Exactly solvable pieces for the spin-1/2 Heisenberg model on a 1/8-depleted body-centred cubic lattice, J = (1, 1, 1)

Spins 1/2 sit on an infinite body-centred cubic lattice with 1/8 of its sites removed. Its 3D cell has seven sites (A1, A2, B, C1 to C4), and C2(0,−1,0) is C2 shifted by (0,−1,0) cells. Each cell's 24 bonds form three symmetry classes:
class 1, J₁ = 1: A1–C2, A1–C2(0,−1,0), A1–C4, A1–C4(1,0,0), A2–C1, A2–C1(0,1,0), A2–C3, A2–C3(−1,0,0) (making sheets)
class 2, J₂ = 1: A1–C1, A1–C1(1,0,0), A1–C3, A1–C3(0,−1,0), A2–C2, A2–C2(−1,0,0), A2–C4, A2–C4(0,1,0) (making sheets)
class 3, J₃ = 1: B–C1(0,1,1), B–C1(1,1,1), B–C2, B–C2(−1,0,0), B–C3(0,0,1), B–C3(0,1,1), B–C4, B–C4(0,1,0) (making sheets)
H = Σ J Sᵢ·Sⱼ counts each bond once, with ħ = 1. Bound the ground-state energy per site, e.

Decimal bounds are rounded outwards (lower ones down, upper ones up). Gaps and percentages come from the printed numbers.

Let cₖ be the mean of ⟨S·S⟩ over class k. The classes have 8/7, 8/7 and 8/7 bonds per site, so e = (8/7)c₁ + (8/7)c₂ + (8/7)c₃. An operator inequality on a small piece, averaged over its symmetry copies, constrains c₁, c₂ and c₃ in any state. Minimizing e under such constraints gives a lower bound. A piece's sites are numbered as listed, and a sum of spins shares its letter with its quantum number.

Single bonds allow −3/4 ≤ c₁, c₂, c₃ ≤ 1/4, so e ≥ −18/7, with the optimum c = (−3/4, −3/4, −3/4).

Stars.
(a) On the eight-arm star {A1, C1, C2, C3, C4, C1(1,0,0), C2(0,−1,0), C3(0,−1,0), C4(1,0,0)}, K = S₂+…+S₉ and T = S₁+K give S₁·K = (1/2)T(T+1) − (1/2)K(K+1) − 3/8, with minimum −5/2 at (K, T) = (4, 7/2) (next −2 at (3, 5/2), then −3/2 at (2, 3/2)). Its bonds 1–3, 1–5, 1–7, 1–9 (class 1) and 1–2, 1–4, 1–6, 1–8 (class 2) give 4c₁ + 4c₂ ≥ −5/2, which the last optimum's −6 violates.
(b) The eight-arm star {B, C2, C4, C2(−1,0,0), C3(0,0,1), C4(0,1,0), C1(0,1,1), C3(0,1,1), C1(1,1,1)} has the levels of (a). Its eight bonds of class 3 give 8c₃ ≥ −5/2, which the last optimum's −6 violates.
By (a) and (b), e = (2/7)(4c₁ + 4c₂) + (1/7)(8c₃) ≥ −5/7 − 5/14 = −15/14, now at c = (−1/4, −3/8, −5/16).

Complete multipartite pieces.
(c) On the complete bipartite graph of 2 + 3 sites {C1, C3, A1, A2, B(0,−1,−1)}, K = S₁+S₂, L = S₃+S₄+S₅ and T = K+L give K·L = (1/2)T(T+1) − (1/2)L(L+1) − (1/2)K(K+1), with minimum −5/2 at (K, L, T) = (1, 3/2, 1/2) (next −1 at (1, 1/2, 1/2) and (1, 3/2, 3/2)). Its bonds 1–4, 2–4 (class 1), 1–3, 2–3 (class 2) and 1–5, 2–5 (class 3) give 2c₁ + 2c₂ + 2c₃ ≥ −5/2, which the last optimum's −15/8 satisfies.
They gain nothing, as c = (−1/4, −3/8, −5/16) still satisfies all 5 inequalities kept for these pieces. The others aren't listed here.

Trial states give upper bounds.
Put C1, C2, C3 and C4 down and A1, A2 and B up in every cell. Then 8 of 8, 8 of 8 and 8 of 8 bonds are antiparallel, so c = (−1/4, −1/4, −1/4) and e ≤ −6/7 < −0.8571.
On each antiparallel bond, with i up and j down, now apply exp(−2iθ SˣᵢSʸⱼ), and write s = sin θ, u = cos θ. These gates commute, and a partner of spin S shortens a site's mean spin by u^(2S). Summing 2S over a site's partners gives m = 8 (A1, A2, B) and 6 (C1, C2, C3, C4). With g = uᵐ⁻¹, a gated bond's ⟨S·S⟩ is multiplied by gᵢgⱼ + s(gᵢ + gⱼ):
  c₁ = −(1/4)u¹² − (1/4)su⁵ − (1/4)su⁷
  c₂ = −(1/4)u¹² − (1/4)su⁵ − (1/4)su⁷
  c₃ = −(1/4)u¹² − (1/4)su⁵ − (1/4)su⁷
At s = 0.15, c ≈ (−0.28815, −0.28815, −0.28815) and e ≤ −0.9879.

Each row keeps the pieces above it, except in the last column. Gaps run from the exact fractions above to the −0.9879 of the gated state, relative to its magnitude.
pieces added | inequalities kept for these pieces (the strongest for each left side) | e ≥ | gap | e ≥ from these and single bonds
single bonds | 6 | −2.5715 | 160% | −2.5715
stars | 18 | −1.0715 | 8.5% | −1.0715
complete multipartite pieces | 5 | −1.0715 | 8.5% | −1.4286
The last column also rests on:
  for complete multipartite pieces, e = (4/7)(2c₁ + 2c₂ + 2c₃) ≥ −10/7
Of the inequalities kept in all rows together, 20 aren't printed above, as no bound in the table needs them.

So −1.0715 ≤ e ≤ −0.9879. The gated state leaves slack 0.1948 in (a) and 0.1948 in (b). Multiplied by 2/7 and 1/7, that is 67% and 33% of the gap of 0.0836. With e ≤ −0.9879, the inequalities above force c₁ ≤ 0.199; c₂ ≤ 0.199; −0.313 ≤ c₃ ≤ −0.239.

Varying J₂ alone also uses:
  4c₂ ≥ −3/2, from equal weights on the four-arm star {A1, C1, C3, C1(1,0,0), C3(0,−1,0)}
  4c₁ ≥ −3/2, from equal weights on the four-arm star {A1, C2, C4, C2(0,−1,0), C4(1,0,0)}
The bound is then a broken line:
J₂ | optimal c | e ≥
0 to 1 | (−3/8, −1/4, −5/16) | −11/14 − (2/7)J₂
1 to 2 | (−1/4, −3/8, −5/16) | −9/14 − (3/7)J₂